Ground-state bootstrap of coupled anharmonic modes

On the whole of ℝ³, with ħ = 1, H = ½(p_x² + p_y² + p_z²) + V and
  V = −0.5x² + 0.1x⁴ + 0.5y² + y⁴ + 0.5z² + 0.1z⁴ + 0.1xy²z − 0.1xz².
Bound the ground energy E₀ on both sides.

Bounds, including derived ones, are rounded outwards (lower ones down, upper ones up). Widths, growth factors and percentages come from the printed numbers.

The ground state is invariant under y → −y. The partial derivatives of V are
  V_x = 0.4x³ + 0.1y²z − 0.1z² − x
  V_y = 0.2xyz + 4y³ + y
  V_z = 0.1xy² + 0.4z³ − 0.2xz + z
Stationarity, ⟨[H, O]⟩ = 0, gives
  O = xp_x: ⟨p_x²⟩ = 0.4⟨x⁴⟩ + 0.1⟨xy²z⟩ − 0.1⟨xz²⟩ − ⟨x²⟩
  O = yp_y: ⟨p_y²⟩ = 0.2⟨xy²z⟩ + 4⟨y⁴⟩ + ⟨y²⟩
  O = zp_z: ⟨p_z²⟩ = 0.1⟨xy²z⟩ + 0.4⟨z⁴⟩ − 0.2⟨xz²⟩ + ⟨z²⟩
  O = p_x: 0.4⟨x³⟩ + 0.1⟨y²z⟩ − 0.1⟨z²⟩ − ⟨x⟩ = 0
  O = p_z: 0.1⟨xy²⟩ + 0.4⟨z³⟩ − 0.2⟨xz⟩ + ⟨z⟩ = 0
So E₀ = ⟨ε⟩, with ε = 0.3x⁴ + 0.3xy²z + 3y⁴ + 0.3z⁴ − 0.25xz² − x² + y² + z².

Every state has ⟨O†O⟩ ≥ 0, and the ground state also has ⟨O†[H, O]⟩ ≥ 0, as O cannot lower its energy. For O = ∂_x + W, with a polynomial W, these are ⟨P⟩ ≥ 0 and ⟨N⟩ ≥ 0, where
  P = xV_x + W² − W_x, N = ½V_xx − 2WV_x + 0.5|∇W|², and likewise in the other variables.

From below:
  O = ∂_x + 0.2x − 0.4z²: P₁ = 0.4x⁴ + 0.1xy²z + 0.16z⁴ − 0.26xz² − 0.96x² − 0.2
  O = ∂_y + 1.4y: P₂ = 0.2xy²z + 4y⁴ + 2.96y² − 1.4
  O = ∂_z + z: P₃ = 0.1xy²z + 0.4z⁴ − 0.2xz² + 2z² − 1
  ε − 0.5P₁ − 0.5P₂ − 0.5P₃ = 0.1x⁴ + 0.1xy²z + y⁴ + 0.02z⁴ − 0.02xz² − 0.52x² − 0.48y² + 1.3
This equals 0.48 + vᵀGv, where the positive pivots of G's Gaussian elimination show that it is a sum of squares:
  v = (z², y², xz, x², z, 1), G = [0.02, 0, 0, −0.007, 0, −0.009; 0, 1, 0.05, 0, 0, −0.24; 0, 0.05, 0.014, 0, −0.01, 0; −0.007, 0, 0, 0.1, 0, −0.26; 0, 0, −0.01, 0, 0.018, 0; −0.009, −0.24, 0, −0.26, 0, 0.82], pivots ≈ 0.020, 1.0, 0.012, 0.098, 0.0093, 0.024
Hence E₀ ≥ 0.48.

From above:
  O = ∂_x + 0.9x: N₄ = −0.72x⁴ − 0.18xy²z + 0.18xz² + 2.4x² − 0.095
  O = ∂_y + 2.5y: N₅ = −xy²z − 20y⁴ + 0.1xz + y² + 3.625
  O = ∂_z + 1.3z: N₆ = −0.26xy²z − 1.04z⁴ + 0.52xz² − 2z² − 0.1x + 1.345
  −ε − 0.42N₄ − 0.22N₅ − 0.42N₆ + 0.02V_z = 0.0024x⁴ + 0.1048xy²z + 1.4y⁴ + 0.1368z⁴ + 0.002xy² − 0.044xz² + 0.008z³ − 0.008x² − 0.026xz − 1.22y² − 0.16z² + 0.042x + 0.02z − 1.3225
This equals −1.7 + vᵀGv:
  v = (z², y², xz, x², z, x, 1), G = [0.1368, 0, 0, −0.0025, 0.004, −0.024, −0.087; 0, 1.4, 0.0524, 0, 0, 0.001, −0.61; 0, 0.0524, 0.005, 0, 0.002, 0.0016, −0.018; −0.0025, 0, 0, 0.0024, −0.0016, 0, −0.0076; 0.004, 0, 0.002, −0.0016, 0.014, 0.005, 0.01; −0.024, 0.001, 0.0016, 0, 0.005, 0.0072, 0.021; −0.087, −0.61, −0.018, −0.0076, 0.01, 0.021, 0.3775], pivots ≈ 0.14, 1.4, 0.0030, 0.0024, 0.012, 4.4×10⁻⁴, 0.011
Hence E₀ ≤ 1.7.

Give weight 1 to x, y and z and weight 2 to each momentum. Both conditions, for all O up to a total weight, and stationarity, for products of two such O, form a semidefinite program in the moments. Its least and greatest ⟨H⟩ bound E₀, and its duals are checked exactly. The width between the bounds is relative to the zero-point energy, E₀ − min V ≈ 1.82.

constraints | free moments | lower | upper | width | seconds
⟨V⟩ with position moments only | 21 | −0.6251 | none | — | 0.03
weight 2, without ⟨O†[H, O]⟩ ≥ 0 | 18 | 0.59 | none | — | 0.05
weight 2 (13 operators) | 28 | 0.59 | 1.66 | 0.59 | 0.07
weight 3 (32 operators) | 78 | 1.168 | 1.36 | 0.11 | 0.5
weight 4 (71 operators) | 149 | 1.19809 | 1.258 | 0.033 | 6
weight 5 (140 operators) | 297 | 1.1985275 | 1.2009 | 0.0013 | 90

Trial states give E₀ ≤ 1.2005 (Hartree product) and E₀ ≤ 1.1985352 (24 oscillator states a variable).

With constraints left out at weight 3, each bound's distance from the opposite end of the best interval, [1.1985275, 1.1985352], grows by the factor in brackets:

restriction | lower | upper
no O above weight 2 mixes three variables | 1.168 (×1.0) | 1.36 (×1.0)
⟨O†O⟩ only without momenta | −0.09 (×42) | 1.65 (×2.8)
⟨O†[H, O]⟩ ≥ 0 only to weight 2, stationarity kept | 0.59 (×20) | 1.66 (×2.9)
⟨O†O⟩ only to weight 2 | 0.59 (×20) | 1.65 (×2.8)
no O of weight 3 acts on y | 1.00 (×6.5) | 1.60 (×2.5)

The same constraints bound other means. The further columns are uncertified.

mean of | certified at weight 3 | a loose optimum at weight 2, without ⟨O†[H, O]⟩ ≥ 0 | Hartree product state
x | [−1.0, 1.1] | 0.022 | 0.39
z | [−0.026, 0.016] | −0.0087 | −0.0072
x² | [1.04, 2.04] | 2.60 | 1.52
y² | [0.2500, 0.2597] | 0.33 | 0.26
z² | [0.390, 0.445] | 0.46 | 0.42
x²y² | [0.26, 0.58] | 0.86 | 0.39
y²z² | [0.097, 0.125] | 0.15 | 0.11
xz | [−0.048, −0.007] | −0.065 | −0.0028
x⁴ | [3.2, 6.6] | 6.78 | 4.60

The covariance of x² and y² is in [−0.27, 0.32], which leaves its sign open. The variance of z is at least 0.389, so the dipole sum rule makes its polarizability at least 4 × 0.389² ≥ 0.605. A Gaussian with variances 1, 0.25 and 0.41, centred at (0.19, 0, 0), gives E₀ ≤ 1.2938, above the best upper bound by 5.2% of the zero-point energy.